Delsarte–Yudin and Cohn–Woo three-point bounds for 26 axes on ℝP⁷ with the logarithmic repulsion −ln r

N = 26 undirected axes in ℝ⁸ act as classical particles. Two at an angle θ have the distance r = sin θ. The energy E sums −ln r over all 325 pairs, and E₀ is its minimum.

Bounds are rounded outwards (lower ones down, upper ones up). The percentages that pairs and triples leave or close come from the printed bounds.

With t = cos²θ, a pair has f(t) = −½ ln(1 − t). The zonal polynomials of ℝP⁷ are P₁ = (8t − 1)/7, P₂ = (40t² − 20t + 1)/21, P₃ = (896t³ − 840t² + 180t − 5)/231, P₄ = (3840t⁴ − 5376t³ + 2240t² − 280t + 5)/429, … By the addition theorem, each structure factor S_k = 1 + (1/13) Σ_pairs P_k(t) is a sum of squares. For h = Σ c_k P_k,
E = 338 c₀ − 13 h(1) + Σ_pairs (f − h) + 13 Σ_(k≥1) c_k S_k,
so E₀ ≥ 338 c₀ − 13 h(1) if h ≤ f and c₁, c₂, … ≥ 0.

Where should h touch f? The uniform moments are ⟨t^j⟩ = 1/8, 3/80, … If S₁ to S_m vanished, a particle's 25 partners would have Σ t^j = 26⟨t^j⟩ − 1 = 9/4, −1/40, … up to j = m. Rule m, the Gauss or Radau quadrature for these sums, puts w partners at each root t of a polynomial. As f's derivatives are nonnegative, its Hermite interpolant there is an h ≤ f. Each has c_k ≥ 0, and proves E₀ ≥ 13 Σ w f. The last column is the rule's own 1 + Σ w P_(m+1)(t), which no real configuration can make negative. All entries are calculated from the unrounded t and w.
m | polynomial | t (w) | f(t) | lower bound | S_(m+1)
1 | 100t − 9 | 0.090 (25) | 0.04716 | 15.325 | 0.43
At m = 2, the rule has a root outside (0, 1). Rule 1 has S₃ = 1.5, S₄ = 0.67, S₅ = 1.1, S₆ = 0.97, S₇ = 0.96, and nothing negative up to k = 12, so by duality those degrees add nothing.

The tangent at t = 0.1 is, to 5 decimals,
h = 0.05268 + 0.55556(t − 0.1)
= −0.00288 + 0.55556t
= 0.06657 + 0.48611 P₁.
Here f − h = (t − 0.1)² f⁽²⁾(ξ)/2 ≥ 0, h(1) = 0.55268 and E₀ ≥ 15.31.

Rule 1 needs equiangular axes with Σ_z (x·z)(z·y) = (13/4) x·y. Among the 24 triangles on a pair, positive minus negative products of cosines would number (5/4)/√t = 4.1667, so 14.083 would be positive, which isn't an integer. About one particle, each of its partners would see others at azimuthal cosines 0.231 (×14.083), −0.429 (×9.917), so (from the unrounded values) their structure factors on S⁶ would start 0, 0, 0.59, 0.38, 1.68, 1.51.

For three distinct particles x, y, z let u = x·y, v = x·z, p = y·z − uv and q = (1 − u²)(1 − v²). The zonal polynomials of the azimuths about x become Q₀ = 1, Q₁ = p, Q₂ = (7p² − q)/6, Q₃ = (3p³ − pq)/2, Q₄ = (33p⁴ − 18p²q + q²)/16, Q₅ = (143p⁵ − 110p³q + 15pq²)/48, … Averaged over triples, for i, j of the parity of k, M_k[i, j] = 24⟨u^i v^j Q_k⟩ + ⟨u^(i+j) (1 − u²)^k⟩ is positive semidefinite, by the same addition theorem, and the Gram determinant requires q ≥ p². A semidefinite program adds this up to total degree D, and interval arithmetic verifies its bound (D = 20 lost precision and is left out).
D | moments | nearest shells t (w) with w > 0.06, uncertified | lower bound | seconds
8 | 14 | 0.09 (25) | no gain | 0.2
12 | 33 | 0.09 (25) | no gain | 0.3
16 | 63 | 0.09 (25) | no gain | 1.1

The best of 1000 numerical descents has, numerically, 4 kinds of site (12 + 9 + 4 + 1), with t from 0.037 to 0.190. Its verified energy gives 15.325 ≤ E₀ ≤ 15.429. Random positions average 24.856, so the correlation energy (the amount that the upper bound saves) is 9.427. Pairs alone leave 1.1% of the correlation energy. Triples close 0% of that at D = 8, 0% at D = 12 and 0% at D = 16, leaving 1.1%.